The lowest π level of NH⁷⁺ at R = 0.45, by local energies

In atomic units and in the 3D continuum, one electron has h = −∇²/2 − 7/r₁ − 1/r₂, with the two centres fixed 0.45 apart. Bound its lowest energy E with angular momentum 1 about the axis.

Final and intermediate bounds are rounded outwards (lower ones down, upper ones up), with their coefficients and those of P rounded in the safe direction. Gaps come from the printed bounds.

1. The united atom. Giving the centres 7/8 and 1/8 of the kinetic energy makes h an average of two atoms of charge 8, whose lowest level here has n = 2: E ≥ −8²/8 = −8.

2. Separation. Put ξ = (r₁ + r₂)/0.45, η = (r₂ − r₁)/0.45, x = (1 − η)/2 and ψ = ρe^(iφ)·(ξ + c)^σ·e^(βη − pξ)P(x), with σ = 3.6/(2p) − 2. Then hψ/ψ + 2p²/0.45² = (GP/P − f)/(2r₁r₂), where y = 1/(ξ + c),
f = σ[2pc + σ + 3 − 2(p(c² − 1) + c(σ + 1))y + (σ − 1)(c² − 1)y²] and GP = x(1 − x)(4(p² − β²)P + 4βP′ − P″) + (1 − 2x)((4β − 2.7)P − 2P′).
By Barta's inequality, P > 0 and GP ≥ P·max f prove that h, at angular momentum 1, is at least −2p²/R², with R the distance between the centres. P comes from the power series, and a polynomial is nonnegative on [0, 1] if its coefficients' running sums are. Here ρ and φ are cylindrical coordinates.
At p = 0.8768, σ = 3.6/1.7536 − 2 ≈ 0.052920, and c = 0.645 gives f ≤ 0.22142 − 0.01768y + 0.02927y² ≤ 0.22149 for 0 < y ≤ 1/1.645.
With β = 0.6, P = 1 − 0.261x + 0.116x² has GP − 0.22149P = 0.00051 + 0.00482185x + 0.06422971744x² + 0.12923758592x³ − 0.18967310336x⁴, with running sums 0.00051, 0.00533185, 0.06956156744, 0.19879915336, 0.00912605.
So E ≥ −2·0.8768²/0.45² ≥ −7.5929.
At p = 0.8755, σ = 3.6/1.751 − 2 ≈ 0.055968, and c = 0.644 gives f ≤ 0.23415 − 0.01876y + 0.03093y² ≤ 0.23419 for 0 < y ≤ 1/1.644.
With β = 0.5, P = 1 − 0.4671x + 0.1832x² − 0.0298x³ + 0.009x⁴ has GP − 0.23419P = 0.00001 + 0.000561149x + 0.0004863249x² − 0.0001606877x³ + 0.012614077x⁴ + 0.0207608388x⁵ − 0.018594009x⁶, with running sums 0.00001, 0.000571149, 0.0010574739, 0.0008967862, 0.0135108632, 0.034271702, 0.015677693.
So E ≥ −2·0.8755²/0.45² ≥ −7.5704.

3. A trial state. Take ρe^(iφ)·e^(−0.86ξ)Y with Y = 1 + 0.7η + 0.3η². The volume element is (ξ² − η²)dξ dη. So for charges Z₁ and Z₂ and a decay rate w in ξ, ⟨h⟩ = 2⟨w²(ξ² − 1) + (1 − η²)Y′²/Y² − R(Z₁ + Z₂)ξ − R(Z₁ − Z₂)η⟩/(R²⟨ξ² − η²⟩), with separate averages over ξ and η. The prefactor is harmonic, so it only changes the weights. The weight (ξ² − 1)e^(−1.72ξ) on ξ > 1 gives ⟨ξ⟩ = 6949/2924 and ⟨ξ²⟩ ≈ 6.52683. Also
Y² = 1 + 1.4η + 1.09η² + 0.42η³ + 0.09η⁴ and (1 − η²)Y′² = 0.49 + 0.84η − 0.13η² − 0.84η³ − 0.36η⁴.
The weight (1 − η²)Y² has mean 143/175 on |η| < 1, and gives ⟨η⟩ = 553/2145, ⟨η²⟩ = 521/2145 and ⟨(1 − η²)Y′²/Y²⟩ = 758/2145. So
⟨h⟩ ≈ 2(0.86²·5.52683 + 0.353380 − 3.6·2.37654 − 2.7·0.257809)/(0.45²(6.52683 − 0.242890)), and ⟨h⟩ ≤ −7.5608.

Result: −7.5704 ≤ E ≤ −7.5608. Relative to the trial state's total binding, 7.5608, the gaps are 5.8% (united atom), 0.42% (P of degree 2) and 0.13% (P of degree 4). Numerical separation gives −7.5635 (uncertified), 0.0069 above the lower bound and 0.0027 below the upper. At p = 0.8755, the best functions of ξ and η would have max f ≈ 0.231686 and min GP/P ≈ 0.236055 (uncertified), where the proof has 0.23419 for both.
With the centres' own energy 7/0.45, the total lies between 7.9851 and 7.9948, at least 14.1101 above the separated limit −49/8.

Second case. One electron has h = −∇²/2 − 7/r₁ − 1/r₂, with the two centres fixed 0.89 apart.

1. The united atom. As in the last case.

2. Separation. Put ξ = (r₁ + r₂)/0.89, η = (r₂ − r₁)/0.89, x = (1 − η)/2 and ψ = ρe^(iφ)·(ξ + c)^σ·e^(βη − pξ)P(x), with σ = 7.12/(2p) − 2. Then hψ/ψ + 2p²/0.89² = (GP/P − f)/(2r₁r₂), where y = 1/(ξ + c),
f = σ[2pc + σ + 3 − 2(p(c² − 1) + c(σ + 1))y + (σ − 1)(c² − 1)y²] and GP = x(1 − x)(4(p² − β²)P + 4βP′ − P″) + (1 − 2x)((4β − 5.34)P − 2P′).
At p = 1.687, σ = 7.12/3.374 − 2 ≈ 0.11025, and c = 0.75 gives f ≤ 0.6220 − 0.0208y + 0.0430y² ≤ 0.6242 for 0 < y ≤ 1/1.75.
With β = 1.2, P = 1 − 0.583x + 0.375x² has GP − 0.6242P = 0.0018 + 0.0022046x + 0.179589292x² + 2.192673208x³ − 2.1089535x⁴, with running sums 0.0018, 0.0040046, 0.183593892, 2.3762671, 0.2673136.
So E ≥ −2·1.687²/0.89² ≥ −7.1859.
At p = 1.6781, σ = 7.12/3.3562 − 2 ≈ 0.12145, and c = 0.7507 gives f ≤ 0.68508 − 0.02658y + 0.04657y² ≤ 0.68510 for 0 < y ≤ 1/1.7507.
With β = 1.1, P = 1 − 0.8126x + 0.4664x² − 0.1322x³ + 0.0539x⁴ has GP − 0.68510P = 0.0001 + 0.0003947x + 0.000240779656x² + 0.00110654476x³ + 0.021297755816x⁴ + 0.348212997684x⁵ − 0.346257827916x⁶, with running sums 0.0001, 0.0004947, 0.000735479656, 0.001842024416, 0.023139780232, 0.371352777916, 0.02509495.
So E ≥ −2·1.6781²/0.89² ≥ −7.1103.

3. A trial state. Take ρe^(iφ)·e^(−1.63ξ)Y with Y = 1 + 1.4η + 1.2η² + 0.6η³. The weight (ξ² − 1)e^(−3.26ξ) on ξ > 1 gives ⟨ξ⟩ = 58519/34719 and ⟨ξ²⟩ ≈ 3.06810. Also
Y² = 1 + 2.8η + 4.36η² + 4.56η³ + 3.12η⁴ + 1.44η⁵ + 0.36η⁶ and (1 − η²)Y′² = 1.96 + 6.72η + 8.84η² + 1.92η³ − 7.56η⁴ − 8.64η⁵ − 3.24η⁶.
The weight (1 − η²)Y² has mean 1258/875 on |η| < 1, and gives ⟨η⟩ = 892/1887, ⟨η²⟩ = 7057/20757 and ⟨(1 − η²)Y′²/Y²⟩ = 2560/1887. So
⟨h⟩ ≈ 2(1.63²·2.0681 + 1.35665 − 7.12·1.68550 − 5.34·0.472708)/(0.89²(3.06810 − 0.339982)), and ⟨h⟩ ≤ −7.1021.

Result: −7.1103 ≤ E ≤ −7.1021. Relative to the trial state's total binding, 7.1021, the gaps are 12.6% (united atom), 1.2% (P of degree 2) and 0.12% (P of degree 4). Numerical separation gives −7.1042 (uncertified). At p = 1.6781, the best functions of ξ and η would have max f ≈ 0.682417 and min GP/P ≈ 0.688991 (uncertified), where the proof has 0.68510 for both.
With the centres' own energy 7/0.89, the total lies between 0.7548 and 0.7631, at least 6.8798 above the separated limit −49/8.